Random springs in a harmonic breathing pyrochlore lattice: the zero-point energy

Atoms of mass 1 on the infinite breathing pyrochlore lattice (up and down tetrahedra share corners) have one displacement x each. A site has 3 up bonds and 3 down bonds. A bond costs ½K(x_i − x_j)², with K = 4 (up) and 1 (down). Independently, with probability 1/3, each bond has its stiffness multiplied by 4.
Bound the quantum ground-state energy per atom, e, with ħ = 1.

Bounds and ranges, including those in percent, are rounded outwards (lower ends down, upper ends up). Gaps and other percentages come from the printed bounds.

Let ξ = 1 or 4 be the factor on a bond's stiffness, so that ξ_k = ⟨ξᵏ⟩ = 2, 6, 22, 86, 342. With D the force-constant matrix in mass-weighted coordinates, e = ½ tr √D per atom. This is 1.8426 to 1.8427 if every ξ = 1, and 3.6853 to 3.6854 if every ξ = 4. It is jointly concave in the ξ's and, as a trace norm, jointly convex in their square roots. By Jensen's inequality, the uniform crystal with ξ = 2 gives e ≤ 2.606, and that with ξ = 16/9 = ⟨√ξ⟩² gives e ≥ 2.456. The latter is also the energy of two pure domains, up to rounding.

At most μ₀ = 1 mode per atom can have ω > 0. The moments μ_k = tr Dᵏ per atom are sums over closed walks on the springs. Staying on one has the weight K(1/m_i + 1/m_j), and stepping to another at the same atom ±K/m. Using one bond j times brings a factor ξ_j:
μ₁ = 15ξ₁ = 30
μ₂ = 102ξ₂ + 174ξ₁² = 1308
μ₃ = 780ξ₃ + 3420ξ₁ξ₂ + 1080ξ₁³ = 66840
μ₄ = 6168ξ₄ + 34464ξ₁ξ₃ + 16470ξ₂² + 46116ξ₁²ξ₂ − 1170ξ₁⁴ = 3727848
μ₅ = 49200ξ₅ + 339600ξ₁ξ₄ + 343500ξ₂ξ₃ + 623700ξ₁²ξ₃ + 531900ξ₁ξ₂² + 171900ξ₁³ξ₂ − 77400ξ₁⁵ = 219536400

Now 2e sums ω over the modes, and μ_k sums ω²ᵏ. By Hölder's inequality, e ≤ ½√(μ₀μ₁) ≤ 2.7387 and e ≥ ½√(μ₁³/μ₂) ≥ 2.2716. Polynomials that are nonnegative for ω ≥ 0 and have no odd power beyond ω, summed over the modes, do better:
(ω − 4)²(ω − 7)²(ω² + 22ω + 149) = ω⁶ − 158ω⁴ + 13605ω² − 74536ω + 116816 ≥ 0, so 149072e ≤ 116816μ₀ + 13605μ₁ − 158μ₂ + μ₃, or e ≤ 2.5836.
ω(ω − 5)²(ω − 8)²(209ω³ + 5434ω² + 50441ω + 175760) = 209ω⁸ − 38802ω⁶ + 2673089ω⁴ − 102084800ω² + 281216000ω ≥ 0, so 562432000e ≥ 102084800μ₁ − 2673089μ₂ + 38802μ₃ − 209μ₄, or e ≥ 2.4546.

Such polynomials with n double roots need the moments up to μ_2n, and the best roots are Gauss nodes. The moments are exact, from an expansion in the fluctuations of ξ with the listed number of terms.
n | μ_2n/μ_(2n−1) | terms | e ≥ | e ≤ | gap/upper bound | seconds from n − 1 to n
2 | 55.8 | 214 | 2.457 | 2.581 | 4.8% | 0.006
3 | 61.1 | 2304 | 2.503 | 2.556 | 2.1% | 0.01
4 | 64.0 | 23709 | 2.5275 | 2.5484 | 0.82% | 0.1
5 | 66.0 | 238151 | 2.5380 | 2.5469 | 0.35% | 2
6 | 67.4 | 2374864 | 2.5409 | 2.5463 | 0.21% | 18
In all, 2.5409 ≤ e ≤ 2.5463.

The random mixture lies 3.4% to 3.7% above two pure domains. At other probabilities, with n = 5:
probability | μ₁ | μ₂ | e ≥ | e ≤ | excess over domains
0.1 | 19.5 | 549.06 | 2.0567 | 2.0657 | 1.4% to 2.0%
0.25 | 26.25 | 1017.375 | 2.3712 | 2.3807 | 2.9% to 3.4%
0.5 | 37.5 | 1954.5 | 2.8543 | 2.8618 | 3.2% to 3.6%
0.75 | 48.75 | 3087.375 | 3.2889 | 3.2943 | 1.9% to 2.2%
0.9 | 55.5 | 3861.06 | 3.5297 | 3.5336 | 0.8% to 1.0%